Choosing N-representability conditions beyond P, Q and G: one C=C bond and one C–N π bond of the cation C=C[CH+]N

The cation C₃H₆N⁺ (SMILES C=C[CH+]N, with its heavy atoms numbered from the left). Bond lengths in Å: C1–C2 1.34; C3–N 1.29. We keep 6 electrons in 6 atom-centred combinations of RHF/6-31G* orbitals, and freeze the other 24. They are 1 = sp(C1→C2), 2 = sp(C2→C1), 3 = p(C3), 4 = p(N), 5 = p(C1), 6 = p(C2).

H = Σ h_pq E_pq + ½ Σ (pq|rs)(E_pq E_rs − δ_qr E_ps), where E_pq = a_p†a_q + b_p†b_q, and a and b annihilate up and down electrons. Our bounds are for this finite model, defined by these rounded integrals, with h_pq = h_qp, (pq|rs) = (qp|rs) = (rs|pq) and all others zero. All energies are in millihartree.
h11 = −2446, h22 = −2625, h33 = −2011, h44 = −1999, h55 = −2136, h66 = −2386, h12 = −649, h34 = −133, h35 = 6, h36 = −108, h45 = −5, h46 = 3, h56 = −125
(11|11) = 842, (11|22) = 558, (11|33) = 234, (11|44) = 158, (11|55) = 625, (11|66) = 411, (22|22) = 854, (22|33) = 304, (22|44) = 197, (22|55) = 410, (22|66) = 634, (33|33) = 642, (33|44) = 354, (33|55) = 206, (33|66) = 321, (44|44) = 707, (44|55) = 144, (44|66) = 210, (55|55) = 617, (55|66) = 335, (66|66) = 625
(12|12) = 17, (15|15) = 76, (16|16) = 4, (23|23) = 1, (25|25) = 3, (26|26) = 77, (34|34) = 6, (36|36) = 4, (56|56) = 6
(11|12) = 27, (11|34) = −4, (11|36) = −4, (11|45) = 4, (11|56) = −3, (22|12) = 24, (22|34) = −6, (22|35) = 2, (22|36) = −12, (22|46) = 4, (22|56) = −5, (33|12) = −1, (33|34) = −8, (33|35) = −1, (33|36) = −9, (33|56) = −2, (44|12) = −2, (44|34) = −9, (44|35) = −3, (44|36) = −6, (44|45) = 5, (44|46) = 5, (44|56) = −1, (55|12) = 4, (55|34) = −3, (55|36) = −2, (55|45) = 4, (55|56) = −10, (66|12) = 2, (66|34) = −5, (66|35) = 2, (66|36) = −6, (66|45) = −1, (66|46) = 4, (66|56) = −11
(12|56) = 6, (15|16) = 8, (15|23) = −1, (15|25) = 5, (15|26) = 24, (16|25) = 3, (16|26) = 5, (23|26) = −5, (25|26) = 7, (36|56) = 1

How cheaply can we bound the energy E of the lowest singlet to within 0.7? The variational 2-RDM (two-electron reduced density matrix) lower bound, or bootstrap, is a semidefinite program. Its unknowns are the one- and two-body moments (expectation values), and it minimizes ⟨H⟩ under conditions that the true state meets. The moments that it finds, the minimizer, need not be those of any state. They can be taken real, and averaged over spin rotations and the changes of orbitals' signs that leave H unchanged. We start with the sum rules ⟨N⟩ = 6, ⟨E_pq N⟩ = 6⟨E_pq⟩ and ⟨S²⟩ = 0, and with ⟨O†O⟩ ≥ 0 for every O that removes two electrons (the P condition), adds two (Q) or moves one (G). At each step we try further conditions, going on to larger ones, up to a limit, if none gains much. We shortlist them by their results, and from that list keep the cheapest that meets the target, or else the cheapest that gains at least three quarters as much as the best.

For orbital 1, say, α1 = a1†a1, β1 = b1†b1, α1′ = 1 − α1, n1 = E11, q1 = n1 − 1, S1 is its spin, and s1 projects on single occupation. A configuration lists the number of electrons in each orbital. The upper bound comes from a trial state, here the lowest singlet eigenvector, at −10200.69. Its main configurations, with their weights rounded down, are 111111 16.4%, 110211 13.4%, 021111 7.0%, 020211 5.9%, 201111 5.8%, 110202 5.7%. Numbers are computed in floating point unless they are called proved. Proved bounds are rounded outwards. Unproved energies and gains can be off by 1 in their last digit, as we round them so that they add up. Working uses the printed numbers, an expectation value given without working uses the unrounded moments, and a 0 may be a small number rounded.

Step 1. P, Q and G give −10205.02, which leaves a gap of 4.33. We show a few of the moments, rounded, in units of 10⁻⁴. We mostly pick ones that differ a lot from the trial state's, or that a test below depends on.
moment | meaning | trial state | minimizer
q1q6 | excess electrons in sp(C1→C2) times excess electrons in p(C2) | 572 | 611
q3q6 | excess electrons in p(C3) times excess electrons in p(C2) | −1074 | −1113
S1·S6 | spin correlation of sp(C1→C2) and p(C2) | −191 | −267
S3·S5 | spin correlation of p(C3) and p(C1) | −75 | 42
S3·S6 | spin correlation of p(C3) and p(C2) | −739 | −971
E63 | an electron from p(C3) to p(C2) | 3943 | 4055
E62² | a pair from sp(C2→C1) to p(C2) | −112 | −165
Against the trial state, the minimizer changes the terms of H that move no electrons by −8.9. Among the others, it saves most on moving an electron from p(C3) to p(C2) (−3.2).

Erdahl's T1 condition is ⟨O†O + OO†⟩ ≥ 0 for any sum O of products of three annihilators. The three-body terms cancel. T2 is like T1, but for products of a creator followed by two annihilators. The negative eigenvalues of the whole T1 matrix, over spin orbitals, add up to −1086 in those units, with most weight on products of the orbitals 345 (6%), 346 (5%), 344 (5%) and 566 (5%). Those of T2 add up to −5856, led by 6†34 (3%), 5†34 (3%), 3†56 (3%) and 4†56 (3%).

To find the numbered tests, we scan thousands of simple inequalities at the minimizer, and pick a few that it breaks, favouring short ones with a large estimated gain.

(1) An odd number of electrons in p(C3), p(N) and p(C2) leaves a net spin. With Y = q3 + q4 + q6 and T = S3 + S4 + S6, Y + 2Tz is odd, so its square is at least 1, and averaging over rotations gives 3Y² + 4T² ≥ 3.
⟨Y²⟩ = ⟨3 − s3 − s4 − s6 + 2 q3q4 + 2 q3q6 + 2 q4q6⟩ = 30000 − 5563 − 5014 − 6329 + 2(−3932) + 2(−1113) + 2(283) = 3570
⟨T²⟩ = ⟨¾ s3 + ¾ s4 + ¾ s6 + 2 S3·S4 + 2 S3·S6 + 2 S4·S6⟩ = ¾(5563) + ¾(5014) + ¾(6329) + 2(−3254) + 2(−971) + 2(288) = 4805.5
⟨3Y² + 4T² − 3⟩ = 3(3570) + 4(4805.5) − 30000 = −68, which is impossible. The trial state gives 5.3.

(2) This tests the amplitude for moving a pair from sp(C2→C1) to p(C2) with the T2 operators u = b6†a1a2 and v = b2†a1a6, writing (u,v) for ⟨u†v + vu†⟩.
(u,u) = ⟨α1α2β6′ + α1′α2′β6⟩ = ⟨¼ + ¼ q1q2 − ¼ q1q6 − ¼ q2q6 + ⅓ S1·S2 + ⅓ S1·S6 + ⅓ S2·S6⟩ = 2500 + ¼(−4467) − ¼(611) − ¼(−612) + ⅓(−4138) + ⅓(−267) + ⅓(248) ≈ −2.2, which is already impossible
(v,v) = ⟨α1β2′α6 + α1′β2α6′⟩ = ⟨¼ − ¼ q1q2 + ¼ q1q6 − ¼ q2q6 + ⅓ S1·S2 + ⅓ S1·S6 + ⅓ S2·S6⟩ = 2500 − ¼(−4467) + ¼(611) − ¼(−612) + ⅓(−4138) + ⅓(−267) + ⅓(248) ≈ 2537
(u,v) = ⟨−a6†b6†b2a2⟩ = ⟨−½ E62²⟩ = −½(−165) = 82.5
For O = 20u − v, (O,O) = 400(−2.2) + 2537 − 40(82.5) = −1643, which is impossible. The trial state gives 1571.

Three sets in braces give the orbitals for each of O's three factors. Doublet or quartet limits O to that spin. We can ask that a few orbitals have a positive reduced density matrix, with only the electron numbers and spins that the other orbitals can complete. Its higher moments are new unknowns, shared with any other condition on those orbitals.
A condition's cost is its number of Lagrange multipliers: one for an equation or inequality, and r(r + 1)/2 for each spin block with r rows, which makes 2034 for P, Q and G. Its least eigenvalue is that of its matrix at the current minimizer, in the moments' units, with a row for each distinct product of operators. Its gain is the rise in the bound when we add it and solve again. A density matrix has a row for each allowed state. Higher moments are chosen to make the least eigenvalue as large as possible, even where kept conditions share them.
To search for good orbitals for a type of condition, we estimate the gains of many choices, solve with up to three of the most promising, and list the best. Other candidates may just take the orbitals of a numbered test. In all we solve with 12 conditions, and list 6.
condition | cost | least eigenvalue | gain
(1) for every choice of orbitals | 20 | – | 0.10
T2 on {3,4,6}†{4}{3,6} | 99 | −22 | 0.30
T1 on {3,4}{4,5}{3,4,6} | 101 | −32 | 1.58
density matrix of {3,4,6} | 105 | −3.9 | 1.77
(2) for every choice of orbitals | 120 | – | 0.03
doublet T2 on {4,5,6}†{3,4,6}{3,4,6} | 378 | −38 | 0.42
We keep T1 on {3,4}{4,5}{3,4,6}, and the gap falls to 2.75.

Step 2.
moment | meaning | trial state | minimizer
S1·S2 | spin correlation of sp(C1→C2) and sp(C2→C1) | −4115 | −4149
S1·S6 | spin correlation of sp(C1→C2) and p(C2) | −191 | −234
S3·S6 | spin correlation of p(C3) and p(C2) | −739 | −857
S4·S5 | spin correlation of p(N) and p(C1) | −603 | −719
E63 | an electron from p(C3) to p(C2) | 3943 | 4018

The negative eigenvalues of T1 add up to −727, led by 166 (5%), 156 (5%), 234 (5%) and 345 (5%). Those of T2 add up to −3285, led by 6†25 (3%), 5†16 (3%), 6†34 (3%) and 5†34 (2%).

(3) This tests the amplitude for moving two electrons from sp(C1→C2) and sp(C2→C1) to p(C3) and p(N) with the T1 operators u = a1a2a6 and v = a3a4a6.
(u,u) = ⟨α1α2α6 + α1′α2′α6′⟩ = ⟨¼ + ¼ q1q2 + ¼ q1q6 + ¼ q2q6 + ⅓ S1·S2 + ⅓ S1·S6 + ⅓ S2·S6⟩ = 2500 + ¼(−4454) + ¼(610) + ¼(−608) + ⅓(−4149) + ⅓(−234) + ⅓(222) = 0
(v,v) = ⟨α3α4α6 + α3′α4′α6′⟩ = ⟨¼ + ¼ q3q4 + ¼ q3q6 + ¼ q4q6 + ⅓ S3·S4 + ⅓ S3·S6 + ⅓ S4·S6⟩ = 2500 + ¼(−3972) + ¼(−1126) + ¼(246) + ⅓(−3247) + ⅓(−857) + ⅓(243) = 0
(u,v) = ⟨a3†a4†a2a1⟩ = ⟨⅙ E31E42 − ⅙ E41E32⟩ = ⅙(41) − ⅙(10) ≈ 5.2
For O = u − v, (O,O) = 0 + 0 − 2(5.2) = −10.4, which is impossible. The trial state gives 0.4.

(4) This tests the amplitude for moving an electron from p(C3) to p(C2) with the T2 operators u = b6†a1a2 and v = b3†a1a2.
(u,u) = ⟨α1α2β6′ + α1′α2′β6⟩ = ⟨¼ + ¼ q1q2 − ¼ q1q6 − ¼ q2q6 + ⅓ S1·S2 + ⅓ S1·S6 + ⅓ S2·S6⟩ = 2500 + ¼(−4454) − ¼(610) − ¼(−608) + ⅓(−4149) + ⅓(−234) + ⅓(222) = −1, which is already impossible
(v,v) = ⟨α1α2β3′ + α1′α2′β3⟩ = ⟨¼ + ¼ q1q2 − ¼ q1q3 − ¼ q2q3 + ⅓ S1·S2 + ⅓ S1·S3 + ⅓ S2·S3⟩ = 2500 + ¼(−4454) − ¼(12) − ¼(−16) + ⅓(−4149) + ⅓(−1) + ⅓(4) = 5.5
(u,v) = ⟨b6†b3 − b6†b3α1 − b6†b3α2⟩ = ⟨−⅙ E63 − ⅓ E63q1 − ⅓ E63q2 − ⅙ E13E61 − ⅙ E23E62⟩ = −⅙(4018) − ⅓(0) − ⅓(16) − ⅙(−1979) − ⅙(−2024) ≈ −7.8
For O = 2u + v, (O,O) = 4(−1) + 5.5 + 4(−7.8) = −29.7, which is impossible. The trial state gives 17.8. Mixing in 29.7/47.5 ≈ 63% of the trial state would repair it, so alone it can close at most that much of the gap.

We solve with 15 conditions, and list 9.
condition | cost | least eigenvalue | gain
(4) alone | 1 | – | 0.04
(3) with any coefficients | 3 | −5.1 | 0.09
T2 on {3,6}†{1}{2} | 13 | −6.2 | 0.06
T1 on {6}{1,3}{2,4} | 46 | −5.1 | 0.09
T2 on {3,4,5}†{3}{4,6} | 99 | −10 | 0.09
T1 on {1,2}{2,5}{1,2,6} | 101 | −12 | 0.15
density matrix of {1,2,6} | 105 | −0.95 | 0.67
density matrix of {3,4,6} | 105 | −1.3 | 0.47
doublet T2 on {1,2}†{3,5,6}{3,5,6} | 171 | −26 | 0.37
We keep the density matrix of {1,2,6}, and the gap falls to 2.08.

Step 3.
moment | meaning | trial state | minimizer
q4q5 | excess electrons in p(N) times excess electrons in p(C1) | −1254 | −1315
S2·S3 | spin correlation of sp(C2→C1) and p(C3) | −15 | 19
S3·S6 | spin correlation of p(C3) and p(C2) | −739 | −819
S4·S5 | spin correlation of p(N) and p(C1) | −603 | −666
E63 | an electron from p(C3) to p(C2) | 3943 | 4005

The negative eigenvalues of T1 add up to −607, led by 345 (6%), 346 (5%), 166 (5%) and 156 (5%). Those of T2 add up to −2603, led by 6†34 (3%), 6†25 (3%), 5†16 (3%) and 5†56 (3%).

(5) This tests the amplitude for moving two electrons from sp(C1→C2) and sp(C2→C1) to p(C3) and p(N) with the T1 operators u = a1a2a5, v = a3a4a5 and w = a1a2a4.
(u,u) = ⟨α1α2α5 + α1′α2′α5′⟩ = ⟨¼ + ¼ q1q2 + ¼ q1q5 + ¼ q2q5 + ⅓ S1·S2 + ⅓ S1·S5 + ⅓ S2·S5⟩ = 0
(v,v) = ⟨α3α4α5 + α3′α4′α5′⟩ = ⟨¼ + ¼ q3q4 + ¼ q3q5 + ¼ q4q5 + ⅓ S3·S4 + ⅓ S3·S5 + ⅓ S4·S5⟩ = 0
(w,w) = ⟨α1α2α4 + α1′α2′α4′⟩ = ⟨¼ + ¼ q1q2 + ¼ q1q4 + ¼ q2q4 + ⅓ S1·S2 + ⅓ S1·S4 + ⅓ S2·S4⟩ = 6
(u,v) = ⟨a3†a4†a2a1⟩ = ⟨⅙ E31E42 − ⅙ E41E32⟩ = 4
(u,w) = ⟨−a5†a4 + a5†a4α1 + a5†a4α2⟩ = ⟨−⅙ E54 + ⅙ E54q1 + ⅙ E54q2 − ⅙ E14E51 − ⅙ E24E52⟩ = 0
(v,w) = ⟨−a3†a5†a2a1⟩ = ⟨−⅙ E31E52 + ⅙ E51E32⟩ = −3
For O = 3u − 3v − w, (O,O) = 9(0) + 9(0) + 6 − 18(4) − 6(0) + 6(−3) = −84, which is impossible. The trial state gives 2.7.

We solve with 11 conditions, and list 5.
condition | cost | least eigenvalue | gain
T2 on {3,4,5}†{6}{3,4} | 99 | −11 | 0.05
density matrix of {3,4,6} | 105 | −1.3 | 0.49
T1 on {1,3}{2,4}{4,5} | 126 | −4.4 | 0.05
T1 on {3,4,6}{4,5,6}{4,5,6} | 163 | −24 | 0.47
doublet T2 on {3,4,6}†{3,4,5}{3,4,5} | 378 | −18 | 0.10
We keep the density matrix of {3,4,6}, and the gap falls to 1.59.

Step 4.
moment | meaning | trial state | minimizer
S1·S2 | spin correlation of sp(C1→C2) and sp(C2→C1) | −4115 | −4136
S1·S3 | spin correlation of sp(C1→C2) and p(C3) | 15 | −22
S2·S3 | spin correlation of sp(C2→C1) and p(C3) | −15 | 16
E63 | an electron from p(C3) to p(C2) | 3943 | 3978
E51² | a pair from sp(C1→C2) to p(C1) | −106 | −133
Against the trial state, the minimizer changes the terms of H that move no electrons by −3.46. Among the others, it saves most on moving an electron from p(C3) to p(C2) (−0.99).

The negative eigenvalues of T1 add up to −668, led by 234 (6%), 156 (5%), 345 (5%) and 146 (5%). Those of T2 add up to −3094, led by 6†25 (3%), 5†16 (3%), 4†13 (2%) and 3†24 (2%).

(6) This tests the amplitude for moving two electrons from sp(C1→C2) and sp(C2→C1) to p(C1) and p(C2) with the T1 operators u = a1a2a3, v = a3a5a6 and w = a1a2a4.
(u,u) = ⟨α1α2α3 + α1′α2′α3′⟩ = ⟨¼ + ¼ q1q2 + ¼ q1q3 + ¼ q2q3 + ⅓ S1·S2 + ⅓ S1·S3 + ⅓ S2·S3⟩ = 2
(v,v) = ⟨α3α5α6 + α3′α5′α6′⟩ = ⟨¼ + ¼ q3q5 + ¼ q3q6 + ¼ q5q6 + ⅓ S3·S5 + ⅓ S3·S6 + ⅓ S5·S6⟩ = 10
(w,w) = ⟨α1α2α4 + α1′α2′α4′⟩ = ⟨¼ + ¼ q1q2 + ¼ q1q4 + ¼ q2q4 + ⅓ S1·S2 + ⅓ S1·S4 + ⅓ S2·S4⟩ = 10
(u,v) = ⟨a5†a6†a2a1⟩ = ⟨⅙ E51E62 − ⅙ E61E52⟩ = −7
(u,w) = ⟨−a4†a3 + a4†a3α1 + a4†a3α2⟩ = ⟨−⅙ E43 + ⅙ E43q1 + ⅙ E43q2 − ⅙ E13E41 − ⅙ E23E42⟩ = 5
(v,w) = 0
For O = 3u + 2v − w, (O,O) = 9(2) + 4(10) + 10 + 12(−7) − 6(5) − 4(0) = −46, which is impossible. The trial state gives 22.2.

T2′ extends T2 by letting each of its two squares add its own single annihilators, on any of the same orbitals, to O. Braces limit O to some orbitals.
We solve with 21 conditions, and list 8.
condition | cost | least eigenvalue | gain
(6) with any coefficients | 6 | −3.4 | 0.04
T1 on {1,2}{2,5}{1,2,6} | 101 | −11 | 0.11
density matrix of {1,2,5} | 105 | −0.68 | 0.22
T2 on {3,4,6}†{3,4}{4,5} | 276 | −7.0 | 0.06
doublet T2 on {1,2}†{1,2}{4,5,6} | 300 | −12 | 0.18
T2′ on {1,2,5} | 606 | −4.9 | 0.08
quartet T2 on {1,2,3,4,5,6}†{3,5,6}{4,5,6} | 666 | −17 | 0.29
T1 on {1,2,3,5,6} | 875 | −25 | 0.59
We keep T1 on {1,2,3,5,6}, and the gap falls to 1.00.

Step 5.
moment | meaning | trial state | minimizer
S3·S5 | spin correlation of p(C3) and p(C1) | −75 | −63
S4·S5 | spin correlation of p(N) and p(C1) | −603 | −628
S4·S6 | spin correlation of p(N) and p(C2) | 165 | 182
E63 | an electron from p(C3) to p(C2) | 3943 | 3967
E21E65 | electrons from sp(C1→C2) to sp(C2→C1) and from p(C1) to p(C2) | 7478 | 7420

The negative eigenvalues of T1 add up to −200, led by 345 (12%), 556 (6%), 346 (6%) and 456 (5%). Those of T2 add up to −979, led by 5†56 (5%), 5†34 (4%), 6†34 (3%) and 6†56 (3%).

We solve with 7 conditions, and list 3.
condition | cost | least eigenvalue | gain
T2 on {3,5,6}†{4,6}{3,5,6} | 681 | −9.2 | 0.18
density matrix of {1,3,5,6} | 860 | −0.42 | 0.60
T1 on {1,3,4,5,6} | 875 | −17 | 0.26
We keep the density matrix of {1,3,5,6}, and the gap falls to 0.40.

These five additions cost 2046, and meet the target. Leaving out each addition in turn would lose 0.02, 0.02, 0.15, 0.35 and 0.60. So the density matrix of {1,2,6}, the costliest that the target can spare, could now be dropped, which would save 105 and leave a gap of 0.42. For comparison, P, Q and G would leave 0.61 with all of T1 at a cost of 2695, or 0.06 with all of T2′ at a cost of 30201.

For the conditions that we kept, the Lagrange multipliers write H as a constant plus terms with nonnegative expectation values (a sum-of-squares certificate, too long to print). Rounding them and the trial state, checking in exact arithmetic and rounding the result outwards proves −10201.09 ≤ E ≤ −10200.68.
Evaluating the certificate in the trial state shows where the remaining gap is, rounded so as to add up: 0.01 in P, 0.01 in Q, 0.18 in G, 0.02 in T1 on {3,4}{4,5}{3,4,6}, 0.02 in the density matrix of {1,2,6}, 0.02 in the density matrix of {3,4,6}, 0.11 in T1 on {1,2,3,5,6} and 0.03 in the density matrix of {1,3,5,6}.